Local energies for Rydberg atoms with blockade on a strip of three triangles

The bonds ⟨ij⟩ are 1–2, 1–3, 2–3, 2–4, 3–4, 3–5, 4–5. Each atom is 0 or 1 (excited, at energy δ), and bonded atoms are never both excited. Each allowed flip has amplitude −g. Enclose the lowest eigenvalue E₀ for
  (a) g = 2 on site 3 and 1 elsewhere; δ = −1 on site 3, −2 on sites 1, 5 and 1 elsewhere
  (b) g = 1 on sites 2, 4 and 2 elsewhere; δ = 0 on site 3, 2 on sites 1, 5 and 1 elsewhere

Bounds are rounded outwards (lower ones down, upper ones up). Percentages come from the rounded numbers as printed.

(a) No off-diagonal element is positive, so by Perron–Frobenius some ground state is nonnegative and has every symmetry. Up to the site permutation (1 5)(2 4), the amplitudes (with their weights) are ψ₁ on 00000 (1), ψ₂ on 10000 (2), ψ₃ on 01000 (2), ψ₄ on 00100 (1), ψ₅ on 10010 (2), ψ₆ on 10001 (1). The weight w counts the configurations that share an amplitude. H is symmetric for the squared norm Σ wψ², and ⟨H⟩ = Σ wψ(Hψ)/Σ wψ². On the amplitudes, H acts as
  (Hψ)₁ = −2ψ₂ − 2ψ₃ − 2ψ₄
  (Hψ)₂ = −ψ₁ − 2ψ₂ − ψ₅ − ψ₆
  (Hψ)₃ = −ψ₁ + ψ₃ − ψ₅
  (Hψ)₄ = −2ψ₁ − ψ₄
  (Hψ)₅ = −ψ₂ − ψ₃ − ψ₅
  (Hψ)₆ = −2ψ₂ − 4ψ₆
The row sums are −6, −5, −1, −3, −3, −6, so E₀ ≥ −6 (Gershgorin).

For any positive ψ, the lowest level is a weighted average of the entry-by-entry ratios Hψ/ψ, as the overlap of ψ with that nonnegative ground state shows. So the least ratio is a lower bound (Barta), while ⟨H⟩ is an upper bound. ψ = (2, 3, 1, 1, 1, 6) gives Hψ = (−10, −15, −2, −5, −5, −30), with ratios −5, −5, −2, −5, −5, −5. The least gives E₀ ≥ −5, and ⟨H⟩ = (−20 − 90 − 4 − 5 − 10 − 180)/(4 + 18 + 2 + 1 + 2 + 36) = −103/21 ≤ −4.9047.

ψ = (19, 32, 5, 10, 10, 66) gives Hψ = (−94, −159, −24, −48, −47, −328), with ratios of about −4.95, −4.97, −4.8, −4.8, −4.7, −4.97. The least gives E₀ ≥ −164/33 ≥ −4.9697, and ⟨H⟩ = (−1786 − 10176 − 240 − 480 − 940 − 21648)/(361 + 2048 + 50 + 100 + 200 + 4356) = −7054/1423 ≤ −4.9571.

Hence −4.9697 ≤ E₀ ≤ −4.9571, a gap of 1.3% of the trial energy's depth below the best unsymmetrized configuration (at −4). Numerically (uncertified) E₀ ≈ −4.9580, so the lower bound has 93% of the slack.

(b) Now
  (Hψ)₁ = −4ψ₂ − 2ψ₃ − 2ψ₄
  (Hψ)₂ = −2ψ₁ + 2ψ₂ − ψ₅ − 2ψ₆
  (Hψ)₃ = −ψ₁ + ψ₃ − 2ψ₅
  (Hψ)₄ = −2ψ₁
  (Hψ)₅ = −ψ₂ − 2ψ₃ + 3ψ₅
  (Hψ)₆ = −4ψ₂ + 4ψ₆
The row sums are −8, −3, −2, −2, 0, 0, so E₀ ≥ −8.

ψ = (4, 2, 2, 2, 1, 1) gives Hψ = (−16, −7, −4, −8, −3, −4), with ratios −4, −3.5, −2, −4, −3, −4. The least gives E₀ ≥ −4, and ⟨H⟩ = (−64 − 28 − 16 − 16 − 6 − 4)/(16 + 8 + 8 + 4 + 2 + 1) = −134/39 ≤ −3.4358.

ψ = (20, 10, 6, 11, 4, 6) gives Hψ = (−74, −36, −22, −40, −10, −16), with ratios of about −3.7, −3.6, −3.67, −3.64, −2.5, −2.67. The least gives E₀ ≥ −37/10 = −3.7, and ⟨H⟩ = (−1480 − 720 − 264 − 440 − 80 − 96)/(400 + 200 + 72 + 121 + 32 + 36) = −440/123 ≤ −3.5772.

ψ = (80, 38, 23, 45, 13, 20) gives Hψ = (−288, −137, −83, −160, −45, −72), with ratios of about −3.6, −3.61, −3.61, −3.56, −3.46, −3.6. The least gives E₀ ≥ −83/23 ≥ −3.6087, and ⟨H⟩ = (−23040 − 10412 − 3818 − 7200 − 1170 − 1440)/(6400 + 2888 + 1058 + 2025 + 338 + 400) ≤ −3.5914.

Hence −3.6087 ≤ E₀ ≤ −3.5914, a gap of 0.48% of the trial energy's depth below the best unsymmetrized configuration (at 0). Numerically E₀ ≈ −3.5916, so the lower bound has 99% of the slack.